Random springs in a harmonic strained honeycomb lattice: the zero-point energy

Atoms of mass 1 on the infinite strained honeycomb lattice (zigzag chains, joined by vertical bonds) have one displacement x each. A site has 2 zigzag bonds and 1 vertical bond. A bond costs ½K(x_i − x_j)², with K = 1 (zigzag) and 2 (vertical), and each site has a tether x². Independently, with probability 3/4, each zigzag bond has its stiffness multiplied by 4.
Bound the quantum ground-state energy per atom, e, with ħ = 1.

Bounds and ranges, including those in percent, are rounded outwards (lower ends down, upper ends up). Gaps and other percentages come from the printed bounds.

Let ξ = 1 or 4 be the factor on a zigzag bond's stiffness, so that ξ_k = ⟨ξᵏ⟩ = 13/4, 49/4, 193/4, 769/4. With D the force-constant matrix in mass-weighted coordinates, e = ½ tr √D per atom. This is 1.196827 to 1.196828 if every ξ = 1, and 1.668516 to 1.668517 if every ξ = 4. It is jointly concave in the ξ's and, as a trace norm, jointly convex in their square roots. By Jensen's inequality, the uniform crystal with ξ = 13/4 gives e ≤ 1.5668, and that with ξ = 49/16 = ⟨√ξ⟩² gives e ≥ 1.5400. Raising one ξ lowers D^(−1/2), and with it the slope of e in any other, so e is also concave in the probability. Two pure domains thus give e ≥ 1/4 × 1.196827 + 3/4 × 1.668516 ≥ 1.5505.

At most μ₀ = 1 mode per atom can have ω > 0. The moments μ_k = tr Dᵏ per atom are sums over closed walks on the springs. Staying on one has the weight K(1/m_i + 1/m_j), and stepping to another at the same atom ±K/m (a tether is a spring with one end fixed). Using one zigzag bond j times brings a factor ξ_j:
μ₁ = 4 + 2ξ₁ = 21/2
μ₂ = 20 + 16ξ₁ + 4ξ₂ + 2ξ₁² = 1137/8
μ₃ = 112 + 120ξ₁ + 48ξ₂ + 24ξ₁² + 8ξ₃ + 12ξ₁ξ₂ = 8829/4
μ₄ = 656 + 896ξ₁ + 448ξ₂ + 256ξ₁² + 128ξ₃ + 192ξ₁ξ₂ + 16ξ₄ + 32ξ₁ξ₃ + 18ξ₂² + 4ξ₁²ξ₂ = 590283/16

Now 2e sums ω over the modes, and μ_k sums ω²ᵏ. By Hölder's inequality, e ≤ ½√(μ₀μ₁) ≤ 1.6202 and e ≥ ½√(μ₁³/μ₂) ≥ 1.4269. Polynomials that are nonnegative for ω ≥ 0 and have no odd power beyond ω, summed over the modes, do better:
(ω − 2)²(ω − 4)²(ω² + 12ω + 44) = ω⁶ − 48ω⁴ + 1200ω² − 3456ω + 2816 ≥ 0, so 6912e ≤ 2816μ₀ + 1200μ₁ − 48μ₂ + μ₃, or e ≤ 1.5627.
ω(ω − 3)²(ω − 4)²(61ω³ + 854ω² + 4309ω + 8232) = 61ω⁸ − 3194ω⁶ + 64621ω⁴ − 762480ω² + 1185408ω ≥ 0, so 2370816e ≥ 762480μ₁ − 64621μ₂ + 3194μ₃ − 61μ₄, or e ≥ 1.5274.

Such polynomials with n double roots need the moments up to μ_2n, and the best roots are Gauss nodes. The moments are exact, from an expansion in the fluctuations of ξ with the listed number of terms.
n | μ_2n/μ_(2n−1) | terms | e ≥ | e ≤ | gap/upper bound | seconds from n − 1 to n
2 | 16.7 | 37 | 1.5330 | 1.5602 | 1.7% | 0.001
3 | 17.9 | 150 | 1.5503 | 1.5562 | 0.38% | 0.002
4 | 18.6 | 565 | 1.55407 | 1.55555 | 0.095% | 0.004
5 | 19.0 | 2064 | 1.55507 | 1.55544 | 0.024% | 0.006
6 | 19.3 | 7333 | 1.555323 | 1.555417 | 0.0060% | 0.02
8 | 19.8 | 88623 | 1.555405 | 1.555412 | 0.00045% | 0.3
In all, 1.555405 ≤ e ≤ 1.555412.

The random mixture lies 0.310% to 0.311% above two pure domains. At other probabilities, with n = 10:
probability | μ₁ | μ₂ | e ≥ | e ≤ | excess over domains
0.1 | 6.6 | 54.18 | 1.246226 | 1.246227 | 0.179% to 0.180%
0.25 | 7.5 | 73.125 | 1.319435 | 1.319436 | 0.356% to 0.357%
0.5 | 9 | 106.5 | 1.439005 | 1.439007 | 0.442% to 0.443%
0.9 | 11.4 | 164.58 | 1.623678 | 1.623680 | 0.143% to 0.144%